Two-electron density-matrix bounds for calicene (C₈H₆), (10e, 10o)

The model geometry is planar C2v, with these bond lengths in Å: C1–C2, C4–C5 1.35; C1–C5 1.44; C2–C3, C3–C4 1.45; C3–C6 1.33; C6–C7, C6–C8 1.44; C7–C8 1.33; C1–H1, C5–H4 1.08; C2–H2, C4–H3 1.07; C7–H5, C8–H6 1.06. Angles: C2–C3–C6 127°, H2–C2–C3 124°, H5–C7–C6 149°, H1–C1–C2 127°. H is the Coulomb Hamiltonian of 10 electrons in the 10 natural orbitals of a ¹A₁ CASSCF/6-31G solution, with 22 inner orbitals (13 a₁, 9 b₂) kept full. This finite model is defined by its integrals in double precision, and its lower bounds say nothing about the continuum.

Orbitals (C2v labels; main atomic weights):
1 (a₁): σ(C1–C5); C1/C5 2p 76%, C1/C5 2s 21%
2 (b₁): π(C–C); C3 2p 33%, C2/C4 2p 26%, C6 2p 20%
3 (b₁): π(C–C); C7/C8 2p 45%, C1/C5 2p 25%
4 (b₁): π(C–C); C7/C8 2p 42%, C1/C5 2p 29%
5 (a₂): π(C1–C2, C4–C5); C2/C4 2p 67%, C1/C5 2p 32%
6 (b₁): π*(C1–C2, C4–C5); C2/C4 2p 45%, C1/C5 2p 28%
7 (a₂): π*(C7–C8); C7/C8 2p 100%
8 (a₂): π*(C–C); C1/C5 2p 68%, C2/C4 2p 32%
9 (b₁): π*(C–C); C3 2p 44%, C6 2p 31%
10 (b₂): σ*(C1–C5); C1/C5 2p 60%, C1/C5 2s 36%

The determinant Φ with occupations |2222200000⟩ lies at −306.1557 hartree. E is H's lowest singlet eigenvalue, in millihartree (mEh) from there, and −E will be called the correlation energy. How closely does each positivity condition bound E, and what does it forbid?

Energy bounds are rounded outwards (lower ones down, upper ones up). The gaps and percentages that follow come from the printed numbers, and are rounded down where marked ≥.

⟨H⟩ is linear in the one- and two-electron density matrices (the moments), so its minimum under conditions that every state obeys is a lower bound, here certified in interval arithmetic. The minimizing moments are called the optimum. With annihilators a, occupations n = a†a and their total N, ⟨B†B⟩ ≥ 0 for any linear combination B of monomials aa (D), a†a† (Q) or a†a (G). For aaa (T1) or a†aa (T2), the three-electron terms cancel in ⟨B†B + BB†⟩ ≥ 0. The moments are spin-invariant, and obey the sum rules ⟨X(N − 10)⟩ = ⟨XS_z⟩ = 0 for X = 1 or a†a. So the 10 electrons form 15 singlet and 30 triplet pairs, as do the 10 holes. The 806 distinct moments fill blocks of these sizes.
operators | A₁ | A₂ | B₁ | B₂
D, Q, spin 0 | 23 | 8 | 8 | 16
D, Q, spin 1 | 13 | 8 | 8 | 16
G, spin 0 | 36 | 16 | 16 | 32
G, spin 1 | 36 | 16 | 16 | 32
T1, spin 1/2 | 65 | 99 | 101 | 65
T1, spin 3/2 | 28 | 36 | 28 | 28
T2, spin 1/2 | 196 | 300 | 308 | 196
T2, spin 3/2 | 93 | 135 | 129 | 93

H couples Φ by V = 58 mEh to a function with occupations |2222020000⟩ that lies Δ = 426 above it, so those two alone reach about Δ/2 − √(V² + Δ²/4) = −7.8. Full CI (5,068 ¹A₁ functions) gives a state Ψ with the leading weights |2222200000⟩ 0.837, |2222020000⟩ 0.021, |2211202000⟩ 0.018, |2212110100⟩ 0.011, |2220202000⟩ 0.011, |2221110100⟩ 0.0094 and occupations 1.982, 1.956, 1.929, 1.895, 1.890, 0.126, 0.084, 0.068, 0.051, 0.018. Ψ proves E ≤ −130.598 and is numerically exact, so a lower bound's gap to that is its own slack. Among cheaper upper bounds, CISD (111 functions) gives −116.2, CISDT (553 functions) gives −117.6 and CISDTQ (1,748 functions) gives −129.82.

In the ladder, Pauli caps each spin orbital at one electron. An eigenvalue is the least value of a condition's mean square over B with coefficients of norm 1, and the last column has those below −10⁻⁵ of the next two conditions, at each optimum.
conditions | E ≥ | gap | gap over −E | seconds | eigenvalues
D | −7251 | 7120.402 | 5452% | 0.3 | Q −4.0, G −20
D+Pauli | −4466 | 4335.402 | 3320% | 0.3 | Q −1.0, G −7.2
DQ | −2095 | 1964.402 | 1504% | 0.4 | G −4.0, T1 −0.50
DG | −159.1 | 28.502 | 22% | 0.5 | Q −0.047, T1 −0.050
DQG | −152.5 | 21.902 | 17% | 0.5 | T1 −0.018, T2 −0.037
DQG+T1 | −137.17 | 6.572 | 5.0% | 1.6 | T2 −0.0083
DQG+T2 | −131.316 | 0.718 | 0.55% | 12 | T1 −0.00012
DQG+T1+T2 | −131.286 | 0.688 | 0.53% | 15 | –

D alone lets orbital 1 [σ(C1–C5)] hold 5.00 electrons, and Pauli closes 39% of the D gap.

The D+Pauli optimum violates Q, for example on orbital 1 [σ(C1–C5)]. For B = a†₁↑a†₁↓, B†B = (1−n₁↑)(1−n₁↓) = 1 − n₁↑ − n₁↓ + n₁↑n₁↓ has the mean 0.006 in Ψ, but −1.000 in that optimum. In all, Q closes 55% of the D+Pauli gap. Imposing this inequality alone gives E ≥ −3980, or 20% of the gain from Q.

The DQ optimum violates G, for example on orbitals 1 [σ(C1–C5)] and 7 [π*(C7–C8)]. For B = a†₁↑a₇↓, B†B = (1−n₁↑)n₇↓ = n₇↓ − n₁↑n₇↓ has the rounded mean 0.000 in Ψ, but −1.116 in that optimum. In all, G closes 99% of the DQ gap. Imposing this inequality alone gains next to nothing. All of G on these 2 orbitals gains next to nothing.

The DG optimum violates Q, for example on orbitals 1 [σ(C1–C5)], 5 [π(C1–C2, C4–C5)] and 6 [π*(C1–C2, C4–C5)]. Take B₁ = a†₆↑a†₆↓, B₂ = a†₅↑a†₅↓ and B₃ = a†₁↑a†₁↓.
rounded mean of | Ψ | DG
B₁†B₁ = (1−n₆↑)(1−n₆↓) = 1 − n₆↑ − n₆↓ + n₆↑n₆↓ | 0.911 | 0.893
B₂†B₂ = (1−n₅↑)(1−n₅↓) = 1 − n₅↑ − n₅↓ + n₅↑n₅↓ | 0.037 | 0.029
B₃†B₃ = (1−n₁↑)(1−n₁↓) = 1 − n₁↑ − n₁↓ + n₁↑n₁↓ | 0.006 | 0.008
B₁†B₂ = a₆↓a₆↑a†₅↑a†₅↓ = a†₅↑a†₅↓a₆↓a₆↑ | −0.144 | −0.120
B₁†B₃ = a₆↓a₆↑a†₁↑a†₁↓ = a†₁↑a†₁↓a₆↓a₆↑ | −0.008 | −0.078
B₂†B₃ = a₅↓a₅↑a†₁↑a†₁↓ = a†₁↑a†₁↓a₅↓a₅↑ | 0.002 | −0.012
For B = B₁ + 3B₂ + 4B₃, the last column gives ⟨B†B⟩ = 0.893 + 9×0.029 + 16×0.008 − 6×0.120 − 8×0.078 − 24×0.012 = −0.350, against 0.460 in Ψ. In all, Q closes 23% of the DG gap. Imposing this 3×3 block alone gains next to nothing. All of Q on these 3 orbitals gains next to nothing.

The DQG optimum violates T1, for example on orbitals 2, 3 [π(C–C)], 5 [π(C1–C2, C4–C5)] and 8 [π*(C–C)]. Take B₁ = a₈↑a₅↑a₃↑ and B₂ = a₈↑a₅↑a₂↑ (braces are anticommutators).
rounded mean of | Ψ | DQG
{B₁†, B₁} = n₃↑n₅↑n₈↑ + (1−n₃↑)(1−n₅↑)(1−n₈↑) = 1 − n₃↑ − n₅↑ − n₈↑ + n₃↑n₅↑ + n₃↑n₈↑ + n₅↑n₈↑ | 0.0095 | 0.0067
{B₂†, B₂} = n₂↑n₅↑n₈↑ + (1−n₂↑)(1−n₅↑)(1−n₈↑) | 0.0098 | −0.0010
{B₁†, B₂} = [n₅↑n₈↑ − (1−n₅↑)(1−n₈↑)]a†₃↑a₂↑ = −(1 − n₅↑ − n₈↑)a†₃↑a₂↑ | 0.0045 | 0.0057
The last column's −0.0010 for B₂ is already impossible, and the cross term makes it worse. For B = B₁ − B₂, ⟨B†B + BB†⟩ = 0.0067 − 0.0010 − 2×0.0057 = −0.0057, against 0.0103 in Ψ. In all, T1 closes 70% of the DQG gap. Imposing this 2×2 block alone gains next to nothing. All of T1 on these 4 orbitals gains next to nothing.

The DQG optimum violates T2, for example on orbitals 5 [π(C1–C2, C4–C5)], 6 [π*(C1–C2, C4–C5)] and 9 [π*(C–C)]. Take B₁ = a†₆↓a₉↑a₅↑ and B₂ = a†₉↓a₉↑a₅↑.
rounded mean of | Ψ | DQG
{B₁†, B₁} = n₅↑(1−n₆↓)n₉↑ + (1−n₅↑)n₆↓(1−n₉↑) = n₆↓ − n₅↑n₆↓ + n₅↑n₉↑ − n₆↓n₉↑ | 0.048 | 0.042
{B₂†, B₂} = n₅↑n₉↑(1−n₉↓) + (1−n₅↑)(1−n₉↑)n₉↓ | 0.011 | 0.002
{B₁†, B₂} = −[n₅↑n₉↑ − (1−n₅↑)(1−n₉↑)]a†₉↓a₆↓ = (1 − n₅↑ − n₉↑)a†₉↓a₆↓ | −0.018 | −0.018
In the last column the cross term's size exceeds the Cauchy–Schwarz limit √(0.042×0.002) = 0.009. For B = B₁ + 2B₂, ⟨B†B + BB†⟩ = 0.042 + 4×0.002 − 4×0.018 = −0.022, against 0.020 in Ψ. In all, T2 closes 97% of the DQG gap. Imposing this 2×2 block alone gains next to nothing. All of T2 on these 3 orbitals gives E ≥ −152.3, or 0.9% of the gain from T2.

The DQG+T1 optimum violates T2, for example on orbitals 1 [σ(C1–C5)], 7 [π*(C7–C8)] and 10 [σ*(C1–C5)]. For B = a†₇↑a₁₀↑a₁↑, {B†, B} = n₁↑(1−n₇↑)n₁₀↑ + (1−n₁↑)n₇↑(1−n₁₀↑) = n₇↑ − n₁↑n₇↑ + n₁↑n₁₀↑ − n₇↑n₁₀↑ has the mean 0.0007 in Ψ, but −0.0004 in that optimum. In all, T2 closes 90% of the DQG+T1 gap. Imposing this inequality alone gains next to nothing. All of T2 on these 3 orbitals gains next to nothing.

The optima's moments, here and above, are uncertified. In this selection, n with no arrow counts both spins, and S is an orbital's spin.
rounded mean of | Ψ | DQG+T1+T2 | DQG+T1 | DQG | DQ
n₁ | 1.982 | 1.981 | 1.978 | 1.976 | 1.000
n₂ | 1.956 | 1.955 | 1.955 | 1.946 | 1.000
n₃ | 1.929 | 1.929 | 1.928 | 1.923 | 1.000
n₄ | 1.895 | 1.894 | 1.887 | 1.877 | 1.000
n₅ | 1.890 | 1.888 | 1.879 | 1.865 | 1.000
n₆ | 0.126 | 0.129 | 0.141 | 0.155 | 1.000
n₇ | 0.084 | 0.084 | 0.088 | 0.096 | 1.000
n₈ | 0.068 | 0.069 | 0.069 | 0.076 | 1.000
n₉ | 0.051 | 0.052 | 0.054 | 0.063 | 1.000
n₁₀ | 0.018 | 0.019 | 0.020 | 0.024 | 1.000
a†₆↑a†₆↓a₅↓a₅↑ | −0.144 | −0.145 | −0.138 | −0.126 | −0.929
a†₇↑a†₇↓a₄↓a₄↑ | −0.106 | −0.107 | −0.108 | −0.101 | −0.001
a†₇↑a†₇↓a₃↓a₃↑ | −0.084 | −0.084 | −0.082 | −0.084 | −0.002
S₆·S₈ | −0.020 | −0.020 | −0.017 | −0.017 | 0.337
S₃·S₄ | −0.019 | −0.019 | −0.018 | −0.018 | −0.193

So −131.286 ≤ E ≤ −130.598. CISD provably holds at least 116.2/152.5 ≥ 76.1% of the correlation energy by DQG, and 116.2/131.286 ≥ 88.5% by DQG+T1+T2.